Lowest level of a T-shaped junction of two quantum wells with 100 meV barriers

In this cross-section the outer rectangles reach to infinity. The inner column is 3 nm wide, and the inner row is 4 nm high.

 1   2   3
[4] [5] [6]
 7  [8]  9

Brackets mark the well material, with V = 0 and effective mass m = 0.35. Elsewhere V = 100 meV and m = 0.4. Bound the lowest level E of −∇·c∇ + V in the plane, where c = (38.1/m) meV·nm², and its binding energy below the continuum of the quantum wells. Where is the coarse lower bound's slack?

Bounds, including those on the binding energy, are rounded outwards (lower ones down, upper ones up). Gaps and binding energies come from the printed bounds.

In meV and nm, c = 108.9 in the well and 95.25 outside. Motion along any one column or row costs at least that line's one-dimensional lowest level ε.

line | well widths | ε ≥
column 1, 4, 7 | 4 nm | 26.9
column 2, 5, 8 | unbounded | 0
column 3, 6, 9 | 4 nm | 26.9
row 1, 2, 3 | no well | 100
row 4, 5, 6 | unbounded | 0
row 7, 8, 9 | 3 nm | 37.4

The outermost lines put the continuum's edge between 26.9420 and 26.9421. With ε as the potential along the other axis, and the smaller c throughout, the adiabatic bound is E ≥ 17.3 by columns and 20.2 by rows. Hard walls around a 4 nm strip give E ≤ 108.9×π²/16 ≤ 67.2, too high to show binding.

Hersch's method gives each shared border its own number p, and adds p∫ψ² over that border to the energy on one side and −p∫ψ² on the other, which changes nothing in total. Each rectangle then separates into intervals with these Robin coefficients at their ends (c∂ψ/∂n + pψ = 0), and E is at least the lowest rectangle's level. The table gives each interval's two coefficients and its ground state, with rounded constants and coordinates measured within the rectangle, and adds up the exact levels, each rounded down.

rectangle | x ends: ground state | y ends: ground state | level ≥
1 | (open, −8): exp(0.0840x) | (−84, open): exp(−0.882y) | 100 − 0.7 − 74.1 = 25.2
2 | (8, 8): cos(0.232x − 0.35) | (−88, open): exp(−0.924y) | 100 + 5.1 − 81.4 = 23.7
3 | (−8, open): exp(−0.0840x) | (−84, open): exp(−0.882y) | 100 − 0.7 − 74.1 = 25.2
4 | (open, −12): exp(0.110x) | (66, 84): sin(0.479(4−y) + 0.56) | −1.4 + 25.0 = 23.6
5 | (12, 12): cos(0.264x − 0.40) | (20, 88): sin(0.390(4−y) + 0.45) | 7.5 + 16.5 = 24.0
6 | (−12, open): exp(−0.110x) | (66, 84): sin(0.479(4−y) + 0.56) | −1.4 + 25.0 = 23.6
7 | (open, −52): exp(0.546x) | (open, −66): exp(0.693y) | 100 − 28.4 − 45.8 = 25.8
8 | (52, 52): cos(0.505x − 0.76) | (open, −20): exp(0.184y) | 27.7 − 3.7 = 24.0
9 | (−52, open): exp(−0.546x) | (open, −66): exp(0.693y) | 100 − 28.4 − 45.8 = 25.8

Hence E ≥ 23.6, set by rectangles 4 and 6. Subdividing tightens this. Each row below uses the optimal p on its grid for the lower bound, and Rayleigh–Ritz with piecewise biquadratic functions for the upper one. Those end in exponential tails.

parts per inner side | per open side | numbers p | lower | upper | gap/binding | time
1 | 1 | 12 | 24.00 | 27.16 | 169% | 5 ms
2 | 2 | 60 | 24.88 | 25.22 | 18% | 9 ms
4 | 4 | 264 | 25.006 | 25.086 | 4.3% | 30 ms
8 | 8 | 1104 | 25.051 | 25.071 | 1.1% | 0.1 s
16 | 17 | 4900 | 25.0644 | 25.0690 | 0.25% | 0.6 s

It binds by 1.8730 to 1.8777 meV (the table divides by the first), where the adiabatic bound allows 6.8 and the certificate 3.4.

With undivided rectangles, the best p makes all 9 levels equal, and their Lagrange multipliers act as probabilities. On the best trial state the 9 inequalities have a total slack of 25.0690 − 24.00 ≈ 1.1. The shares, uncertified, are:

rectangle | multiplier | trial probability | slack
4, 6 (each) | 28.7% | 28.7% | 7.9%
5 | 19.9% | 24.1% | 8.4%
8 | 13.8% | 9.1% | 14.5%
7, 9 (each) | 2.6% | 2.7% | 30.4%
1, 3 (each) | 1.5% | 1.5% | 0.2%
2 | 0.7% | 1.0% | <0.1%
sum as rounded | 100.0% | 100.0% | 99.9%